The best order of 5 unequal screened charges in a linear harmonic trap

5 classical particles move on the x axis: 3 of kind A (charge q = 1, trap energy x²) and 2 of kind B (charge q = 3, trap energy 1.5x²). A pair at distance r adds qq′ exp(−r)/r. Find the order in the ground state, and enclose its energy E₀.

Bounds, including the cost of other orders, are rounded outwards (lower ones down, upper ones up), and the closest rival's energy down and its slack up. Percentages come from the printed bounds.

Clusters first. Write each trap energy as kx²/2. The k total 12, so Lagrange's identity bounds the trap energy below by Σ_pairs kk′r²/24, and each pair can be minimized alone.
pair | number | energy | best r | minimum
AA | 3 | (1/6)r² + exp(−r)/r | 1.247 | 0.4896
AB | 6 | (1/4)r² + 3 exp(−r)/r | 1.497 | 1.0088
BB | 1 | (3/8)r² + 9 exp(−r)/r | 1.779 | 2.0408
So E₀ ≥ 9.56. The sum of a triple's three such pair energies has the minimum (certified as below) AAA 1.795 (×1), AAB 2.975 (×6), BAB 4.684 (×3). Each pair lies in 3 triples, and dividing the total by 3 gives E₀ ≥ 11.23. The 5 clusters of 4, divided by 3, give 12.52.

In a fixed order each pair energy is convex in x′ − x, so it lies above its tangent at trial positions, a constant force qq′ e⁻ʳ(1 + r)/r². The particles then decouple. With G the net force on one from the others, minimizing kx²/2 − Gx gives E ≥ E_trial − Σ (kx − G)²/(2k) for that whole order. Take BAAAB at −1.44, −0.54, 0, 0.54, 1.44. For each later particle, a row gives the distance, the pair energy and the force on that particle.
B₁ | 0.9, 1.35523, 2.861 | 1.44, 0.4936, 0.8364 | 1.98, 0.2092, 0.3149 | 2.88, 0.17542, 0.2363
A₂ | 0.54, 1.07916, 3.0776 | 1.08, 0.31444, 0.6056 | 1.98, 0.2092, 0.3149
A₃ | 0.54, 1.07916, 3.0776 | 1.44, 0.4936, 0.8364
A₄ | 0.9, 1.35523, 2.861
particle | G | kx | slack
B₁ | −4.2486 | −4.32 | 0.00085
A₂ | −1.1371 | −1.08 | 0.00082
A₃ | 0 | 0 | 0
A₄ | 1.1371 | 1.08 | 0.00082
B₅ | 4.2486 | 4.32 | 0.00085
The rows' pair energies sum to 2.23345 + 1.6028 + 1.57276 + 1.35523, and the trap adds 6.80400. The minimum for BAAAB is therefore in [13.5649, 13.5683].

trial for BAAAB | lower | upper | gap/E₀
equal spacing 0.7 from −1.4, matched to the equilibrium | 3 | 15 | 88%
equilibrium rounded to 0.1 | 13.21 | 13.61 | 2.9%
equilibrium rounded to 0.01 | 13.5649 | 13.5683 | 0.025%
equilibrium rounded to 0.001 | 13.567836 | 13.567855 | 0.00014%
Measured from the final upper bound, the cluster bounds leave 30%, 17% and 7.7%.

The closest rival, ABAAB, taken at −1.66, −0.77, 0.03, 0.58, 1.47, has the unbalanced forces 0.083, −0.163, 0.112, −0.072, 0.04, so it can't go below its energy less its slack, 14.422 − 0.011 = 14.411. Certifying all 6 orders (up to reflection) at their equilibria, in interval arithmetic, took under 0.01 s.
rank | order | spacings | E, at least
1 | BAAAB | 0.89, 0.54, 0.54, 0.89 | 13.567852
2 | ABAAB | 0.88, 0.81, 0.55, 0.89 | 14.421
3 | AABAB | 0.63, 0.79, 0.80, 0.90 | 14.80
4 | AAABB | 0.62, 0.55, 0.78, 1.19 | 14.85
5 | ABABA | 0.88, 0.82, 0.82, 0.88 | 15.32
6 | AABBA | 0.62, 0.79, 1.10, 0.87 | 15.83
The first equilibrium's energy is at most 13.567853. So 13.567852 ≤ E₀ ≤ 13.567853, and the ground state is BAAAB. Any inequivalent order costs at least 0.85 more, about 6.3% of E₀.